The kinetic energy of 1,4-azaborine from density matrices under an energy cap

1,4-Azaborine, C₄H₆BN, is the planar ring NH–CH–CH–BH–CH–CH, numbered 1 to 6 in that order. The ring atoms lie on a circle in the yz plane, with z pointing from its centre to N1 and numbers increasing from +z towards +y, and outside bonds are radial. Its bonds, and their symmetric copies, are N1–C2 = 1.36, C2–C3 = 1.37, C3–B4 = 1.53, N–H = 1.01, C–H = 1.09 and B–H = 1.19 Å. Ĥ is the Coulomb Hamiltonian of 6 π electrons (36 more are frozen) in 6 orbitals: π₁² π₂² π₃² of Hartree–Fock (RHF) in cc-pVDZ, and the 3 virtual π combinations closest to the STO-3G space. Its rounded integrals define a finite-basis problem, not the continuum one. Energies are in mEh, with totals counted from E(RHF) = −234.116 Eh. The Fock levels are π₁ −572 (58% on N1), π₂ −350 (28% each on C2 and C6), π₃ −321 (27% each on C3 and C5), π₄ 222 (44% on B4), π₅ 265 (28% each on C3 and C5) and π₆ 465 (37% on B4). Percentages are uncertified weights of orbitals on atoms and, below, of vectors in excitations i → a of the RHF determinant (only the largest are listed).

ψ is the lowest of 95 ¹A₁ states (in C₂v), and A is the kinetic energy, ½Σp² over the 6 active electrons (in Eh). Operators are projected on these states. Enclose ⟨A⟩ in ψ by semidefinite programs over the 204 elements of the one- and two-electron density matrices, given the electron number N, the spin S and an upper bound U on the energy. Bounds are rounded outwards. Widths are taken from the printed bounds; other table entries, intermediate steps and diagnostics use unrounded values.

The one-electron matrix of A has the rounded eigenvalues 0.748, 1.035, 1.24, 1.761, 2.018, 2.514. Filling the unrounded ones from either end with 3 pairs gives A₋ = 6.04 ≤ A ≤ A₊ = 12.59. Shell by shell, RHF gives 2×1.259 (π₁) + 2×1.037 (π₂) + 2×1.086 (π₃) ≈ 6.76. Every state has ⟨O†O⟩ ≥ 0 for O ~ aa (D), a†a† (Q) and a†a (G), and ⟨O†O + OO†⟩ ≥ 0 for aaa (T1) and a†aa (T2). For O ~ a†a that keep its spin and spatial symmetry, the eigenstate ψ also obeys 7 Brillouin equations ⟨[Ĥ, O]⟩ = 0 (B) and, being the lowest, stability, ⟨[O†, [Ĥ, O]]⟩ ≥ 0 (St). So ⟨A⟩ lies between the extremes of A over all density matrices that pass these tests and have ⟨Ĥ⟩ ≤ U; no gap is needed. With U = −48.77, from full CI, verified dual solutions give these intervals, whose widths are in units of 0.0991, the distance from RHF's 6.7633 to the uncertified true 6.8624:
conditions | largest block | seconds | energy ≥ | ⟨A⟩ | width
D and occupations ≤ 2 | 13 | 0.30 | −1064 | [6.04, 11.41] | 54
DQ | 13 | 0.36 | −118 | [6.42, 9.45] | 31
DQG | 20 | 0.66 | −55.1 | [6.68, 7.05] | 3.7
DQG + B | 20 | 0.63 | −55.1 | [6.76, 6.99] | 2.3
DQG + T1 + T2 | 112 | 7.6 | −48.91 | [6.835, 6.891] | 0.57
DQG + T1 + T2 + B | 112 | 6.9 | −48.91 | [6.846, 6.880] | 0.34

B removes 38% of the DQG width. It cannot raise the energy bound, since the relaxed set is closed under orbital rotations. T1 and T2 take the distance from that bound to U from 6.33 to 0.14, for which a square-root law predicts a width of 0.37×√(0.14/6.33) ≈ 0.055; it is 0.056. Keeping occupations between 0 and 2, DQG + B gives [6.75, 7.07] without D, [6.75, 7.08] without Q and [6.65, 9.44] without G.

On states of this N and S, with the squares O†O sorted by O's spin, the DQG certificates read, with rounded multipliers, A − 6.68 ⪰ 0.0123(U − Ĥ) + squares, whose mean in ψ includes 38% from singlet G, 31% from triplet G and 14% from singlet Q; and 7.05 − A ⪰ 0.0169(U − Ĥ) + squares, whose mean in ψ includes 45% from singlet G, 17% from singlet Q and 17% from triplet G. DQG's extreme one-electron density matrices (uncertified) differ most in:
element | of A | at the minimum | in ψ | at the maximum
π₃–π₄ | 0.394 | −0.163 | −0.011 | 0.104
π₁–π₄ | 0.213 | −0.070 | −0.027 | 0.012
π₁–π₆ | 0.191 | −0.046 | −0.004 | 0.017
π₅ | 2.016 | 0.045 | 0.060 | 0.092
The minimum has |⟨[Ĥ, O]⟩| = 110 for the rotation of π₃ into π₄, and a violated doublet T2 condition, led by a†(π₄) a(π₆) a(π₂). The maximum has |⟨[Ĥ, O]⟩| = 96 for the rotation of π₃ into π₄, and a violated doublet T2 condition, led by a†(π₅) a(π₅) a(π₂).

Looser caps give these intervals, beside the extremes over genuine states under the same cap:
cap U | all ¹A₁ states (uncertified) | DQG | DQG + B | DQG + B + St
none | – | [6.04, 12.59] | [6.68, 11.87] | [6.68, 9.81]
0 (RHF) | [6.44, 7.50] | [6.42, 7.52] | [6.68, 7.34] | [6.68, 7.34]
−47.2 (CISD) | [6.77, 6.96] | [6.66, 7.08] | [6.75, 7.00] | [6.75, 7.00]
−48.77 (full CI) | [6.854, 6.871] | [6.68, 7.05] | [6.76, 6.99] | [6.76, 6.99]

Under the RHF cap, DQG + B gives a narrower interval than perfect knowledge of which density matrices belong to states would. With no cap, B and St leave 48% of DQG's interval, and B alone 79%. The RHF value, 6.7633, is first excluded by DQG + T1 + T2, and DQG + T1 + T2 + B proves that correlation in this space raises ⟨A⟩ by 0.082 to 0.117 Eh.